Squares of differential operators for a position-dependent mass

(a) On the line, with p = −i d/dx, let H = (1/2)px²p + p² + 3x⁴ − 3x². Enclose E₀, the infimum of ⟨H⟩.
(b) As in (a), with H = (1/2)px²p + p² + 3x⁴ − 4x².
(c) As in (a), with H = (1/2)px²p + p² + 3x⁴ − 6x².

Bounds are rounded outwards (lower ones down, upper ones up). Gaps and percentages come from the rounded numbers as printed.

(a) H is real, so take ψ real. Products are reduced by parts: ∫fψψ′ = −½∫f′ψ².

The squares
  3‖x²ψ − (2/3)ψ‖² = ⟨3x⁴ − 4x² + 4/3⟩
  (1/2)‖xψ′‖² = ⟨(1/2)px²p⟩
  ‖ψ′ + xψ‖² = ⟨p² + x² − 1⟩
add up to ⟨H + 1/3⟩, so E₀ ≥ −1/3 > −0.334.

Mixing xψ′ into the squares does better:
  3‖x²ψ + (2/5)xψ′ − (11/60)ψ‖² = ⟨(12/25)px²p + 3x⁴ − (47/10)x² + 77/240⟩
  (1/50)‖xψ′ + ψ‖² = ⟨(1/50)px²p⟩
  ‖ψ′ + (13/10)xψ‖² = ⟨p² + (169/100)x² − 13/10⟩
  (1/100)‖xψ‖² = ⟨(1/100)x²⟩
These add up to ⟨H − 47/48⟩, so E₀ ≥ 47/48 > 0.979.

The state e^(−3x²/4) has ⟨px²p⟩ = 3/4, ⟨p²⟩ = 3/4, ⟨x⁴⟩ = 1/3 and ⟨x²⟩ = 1/3, so E₀ ≤ 3/8 + 3/4 + 1 − 1 = 9/8 = 1.125.

The state (1 + 2x²/3)e^(−7x²/6) has ⟨px²p⟩ = 37/44, ⟨p²⟩ = 49/66, ⟨x⁴⟩ = 9/28 and ⟨x²⟩ = 53/154, so E₀ ≤ 37/88 + 49/66 + 27/28 − 159/154 = 289/264 < 1.095.

So 0.979 ≤ E₀ ≤ 1.095, a gap of 7.3% of the height above the least value of H's Weyl symbol (1.59). Numerically (uncertified) E₀ ≈ 1.0912. On the same scale the lower bounds −0.334 and 0.979 miss it by 90% and 7.1%, and the upper bounds 1.125 and 1.095 by 2.1% and 0.24%.

(b) The squares
  3‖x²ψ − (11/15)ψ‖² = ⟨3x⁴ − (22/5)x² + 121/75⟩
  (1/2)‖xψ′‖² = ⟨(1/2)px²p⟩
  ‖ψ′ + (3/5)xψ‖² = ⟨p² + (9/25)x² − 3/5⟩
  (1/25)‖xψ‖² = ⟨(1/25)x²⟩
add up to ⟨H + 76/75⟩, so E₀ ≥ −76/75 > −1.0134.

Mixing xψ′ into the squares does better:
  3‖x²ψ + (2/5)xψ′ − (4/15)ψ‖² = ⟨(12/25)px²p + 3x⁴ − (26/5)x² + 8/15⟩
  (1/50)‖xψ′‖² = ⟨(1/50)px²p⟩
  ‖ψ′ + (27/25)xψ‖² = ⟨p² + (729/625)x² − 27/25⟩
  (21/625)‖xψ‖² = ⟨(21/625)x²⟩
These add up to ⟨H − 41/75⟩, so E₀ ≥ 41/75 > 0.5466.

The state e^(−3x²/4) has ⟨px²p⟩ = 3/4, ⟨p²⟩ = 3/4, ⟨x⁴⟩ = 1/3 and ⟨x²⟩ = 1/3, so E₀ ≤ 3/8 + 3/4 + 1 − 4/3 = 19/24 < 0.7917.

The state (1 + x²)e^(−5x²/4) has ⟨px²p⟩ = 69/76, ⟨p²⟩ = 55/76, ⟨x⁴⟩ = 33/95 and ⟨x²⟩ = 7/19, so E₀ ≤ 69/152 + 55/76 + 99/95 − 28/19 = 567/760 < 0.7461.

So 0.5466 ≤ E₀ ≤ 0.7461, a gap of 11% of the height above the least value of H's Weyl symbol (1.83). Numerically (uncertified) E₀ ≈ 0.74173. On the same scale the lower bounds −1.0134 and 0.5466 miss it by 96% and 11%, and the upper bounds 0.7917 and 0.7461 by 2.7% and 0.24%.

(c) The squares
  3‖x²ψ − (16/15)ψ‖² = ⟨3x⁴ − (32/5)x² + 256/75⟩
  (1/2)‖xψ′‖² = ⟨(1/2)px²p⟩
  ‖ψ′ + (3/5)xψ‖² = ⟨p² + (9/25)x² − 3/5⟩
  (1/25)‖xψ‖² = ⟨(1/25)x²⟩
add up to ⟨H + 211/75⟩, so E₀ ≥ −211/75 > −2.814.

Mixing xψ′ into the squares does better:
  3‖x²ψ + (2/5)xψ′ − (29/60)ψ‖² = ⟨(12/25)px²p + 3x⁴ − (13/2)x² + 1537/1200⟩
  (1/50)‖xψ′ + (3/2)ψ‖² = ⟨(1/50)px²p + 3/200⟩
  ‖ψ′ + (7/10)xψ‖² = ⟨p² + (49/100)x² − 7/10⟩
  (1/100)‖xψ‖² = ⟨(1/100)x²⟩
These add up to ⟨H + 143/240⟩, so E₀ ≥ −143/240 > −0.596.

The state e^(−2x²/3) has ⟨px²p⟩ = 3/4, ⟨p²⟩ = 2/3, ⟨x⁴⟩ = 27/64 and ⟨x²⟩ = 3/8, so E₀ ≤ 3/8 + 2/3 + 81/64 − 9/4 = 11/192 < 0.058.

The state (1 + x²)e^(−x²) has ⟨px²p⟩ = 35/36, ⟨p²⟩ = 5/9, ⟨x⁴⟩ = 91/144 and ⟨x²⟩ = 55/108, so E₀ ≤ 35/72 + 5/9 + 91/48 − 55/18 = −17/144 < −0.118.

So −0.596 ≤ E₀ ≤ −0.118, a gap of 18% of the height above the least value of H's Weyl symbol (2.62). Numerically (uncertified) E₀ ≈ −0.1260. On the same scale the lower bounds −2.814 and −0.596 miss it by 103% and 18%, and the upper bounds 0.058 and −0.118 by 7.0% and 0.31%.